Weighted cluster bounds for the periodic Anderson model on the two-leg ladder at n = 2

Spin-½ electrons move on an infinite one-dimensional lattice with sites A and B in each cell. Each site i also has a second orbital, labelled i′. Each cell's bonds, with the far end's cell offset in brackets, are of two types:
  α (legs): A–A(1), B–B(1), with t = 1
  β (rungs): A–B, with t = 0.5
Each site has three bonds.

  H = −Σ_bonds t T_ij + Σ_sites [U₂ d_i′ − v T_ii′],

with T_ij = Σ_σ (c†_iσ c_jσ + h.c.), n_i = n_i↑ + n_i↓ and d_i = n_i↑ n_i↓. Here U₂ = 4 and v = 0.5. There are n = 2 electrons per site, or 4 per cell, and e is the ground-state energy per site. How well do clusters of 2 to 4 sites, and stars, bound e from below?

Bounds are rounded outwards (lower ones down, upper ones up), and levels are rounded down unless marked “about”. Unless stated otherwise, gaps and percentages come from the printed numbers.

Single bonds. Sharing each site's terms equally among its bonds writes H − μ Σ (n_i + n_i′), with μ = 1, as a sum of two-site operators h.
  α, 2 per cell: h = −T_12 − (1/6)(T_11′ + T_22′) + (4/3)(d_1′ + d_2′) − (1/3)(n_1 + n_1′ + n_2 + n_2′). With N = 0 to 8 electrons the lowest levels are 0, −5/6 − (1/6)√10 ≥ −1.3604, −2.7205, −3.0735, −3.3752, −2.8092, −2.0935, −5/6 − (1/6)√2 ≥ −1.0691 and 0.
  β, 1 per cell: h = −0.5 T_12 − (1/6)(T_11′ + T_22′) + (4/3)(d_1′ + d_2′) − (1/3)(n_1 + n_1′ + n_2 + n_2′). The levels are 0, −7/12 − (1/12)√13 ≥ −0.8838, −1.7656, −2.1331, −2.4141, −2.2977, −2.0479, −7/12 − (1/12)√29 ≥ −1.0321 and 0.
A cell has ⟨Σ (n_i + n_i′)⟩ = 4, so e ≥ [2 × (−3.3752) − 2.4141 + 1 × 4]/2 ≥ −2.5823.

Stars. Give each site its own terms, with μ = 0.2, and half of each of its bonds. Its neighbours then enter through a single orbital 2, with hopping ½√(Σt²).
  Σt² = 2 × 1² + 0.5², so h = −0.75 T_12 − 0.5 T_11′ + 4 d_1′ − 0.2(n_1 + n_1′), with lowest levels 0, −1.0392, −2.0394, −2.0773, −1.5702, −0.6639 and 3.2 for N = 0 to 6.
So e ≥ [2 × (−2.0773) + 0.2 × 4]/2 = −1.6773.

Upper bounds come from trial states. Uncorrelated sites, filled at random so as to minimize just the on-site terms, have energy about −0.7616. A Hartree–Fock state in a doubled cell (local spins up to 0.43 per orbital, hardly any net spin) gives e ≤ −1.4810. Matrix-product states of bond dimension 16, 40 and 100 give e ≤ −1.3984, −1.4440 and −1.4761. A gap is the distance from a lower bound to −1.4810, relative to the energy −0.7616 + 1.4810 = 0.7194 gained over the uncorrelated sites.

Anderson's clusters. Averaging a ground state over the lattice's symmetries keeps its energy and gives equivalent terms equal means. All sites are equivalent. So if a cluster operator h has the same total coefficient, for each type of term, as one cell of H − μ Σ (n_i + n_i′), then 2e − 4μ = ⟨h⟩, which is at least the lowest level λ of h over all sectors of particle number and Sᶻ. Each bound has its own best μ, and a cluster's means refer to a mixture of the lowest states of h with the right density. The table gives the lower bound on e when each total is shared equally, and when the shares are optimized. Sites are named by position, so B1 is site B of cell 1.
row | sites | shape | bonds | largest sector | equal weights | optimized | gap | seconds
(a) | A0 B0 A1 | path | 1α 1β | 400 | −2.3515 | −2.1685 | 96% | 0.7
(b) | A0 B0 A1 B1 | 4-ring | 2α 2β | 4900 | −2.0966 | −2.0966 | 86% | 1
(c) | A0 A1 B1 A2 | star | 2α 1β | 4900 | −1.8881 | −1.6773 | 27% | 42
At equal size, optimized (c) beats (b) despite having fewer bonds.

Number the sites as listed, from 1. Row (a) has bonds α 13, β 12. In its certificate, at μ = 0.5, h is the sum over rows of the coefficient times the average of the operators.
operators | equal share | mean at equal shares (uncertified) | optimized coefficient, rounded
T_ii′, total −1:
  T_11′ | 1/3 | 0.26 | −0.59
  T_22′ | 1/3 | 1.56 | 0
  T_33′ | 1/3 | 0.28 | −0.41
d_i′, total 8:
  d_1′ | 1/3 | 0.003 | 3.97
  d_2′ | 1/3 | 0.01 | 0
  d_3′ | 1/3 | 0.004 | 4.03
n_i, total −1:
  n_1 | 1/3 | 1.01 | −0.54
  n_2 | 1/3 | 1.42 | 0.01
  n_3 | 1/3 | 1.04 | −0.47
n_i′, total −1:
  n_1′ | 1/3 | 0.99 | −0.27
  n_2′ | 1/3 | 0.56 | 0
  n_3′ | 1/3 | 0.98 | −0.73
The terms that leave no choice add −2 T_13 − 0.5 T_12.
With 0, 1, 2, … electrons the lowest levels are about 0.00, −2.67, −5.34, −6.07, −6.320, −6.337, −6.337, −6.337, −6.334, −4.97, −3.17, 0.19, 4.00. The proved minimum gives e ≥ [−6.3370 + 0.5 × 4]/2 = −2.1685. Equal weights let ⟨T_22′⟩ exceed ⟨T_11′⟩ by 1.30, and the optimum brings both to about 0.42.

Reweighting (a) gains 0.1830, or 21% of its gap at equal weights. By the unrounded bounds of separate runs, reweighting only T_ii′ gives 69% of that gain, only n_i with n_i′ gives 50% and only d_i′ gives 1%. Reweighting all but T_ii′ gives 64%, all but n_i with n_i′ gives 72% and all but d_i′ gives 95%.

The gap 0.6875 of (a) splits among the terms of H by the difference of their uncertified means:
term | coefficient per site | mean in the bound | in the best trial state | part of the gap
T_ii′ | −0.5 | 0.4231 | 0.6156 | −0.096
T_ij on α bonds | −1 | 1.8283 | 1.1204 | 0.708
T_ij on β bonds | −0.25 | 0.5934 | 0.3360 | 0.064
d_i′ | 4 | 0.0049 | 0.0078 | 0.012

Result: −1.6773 ≤ e ≤ −1.4810, a gap of 27%. The lower bound comes from the stars, as worked above.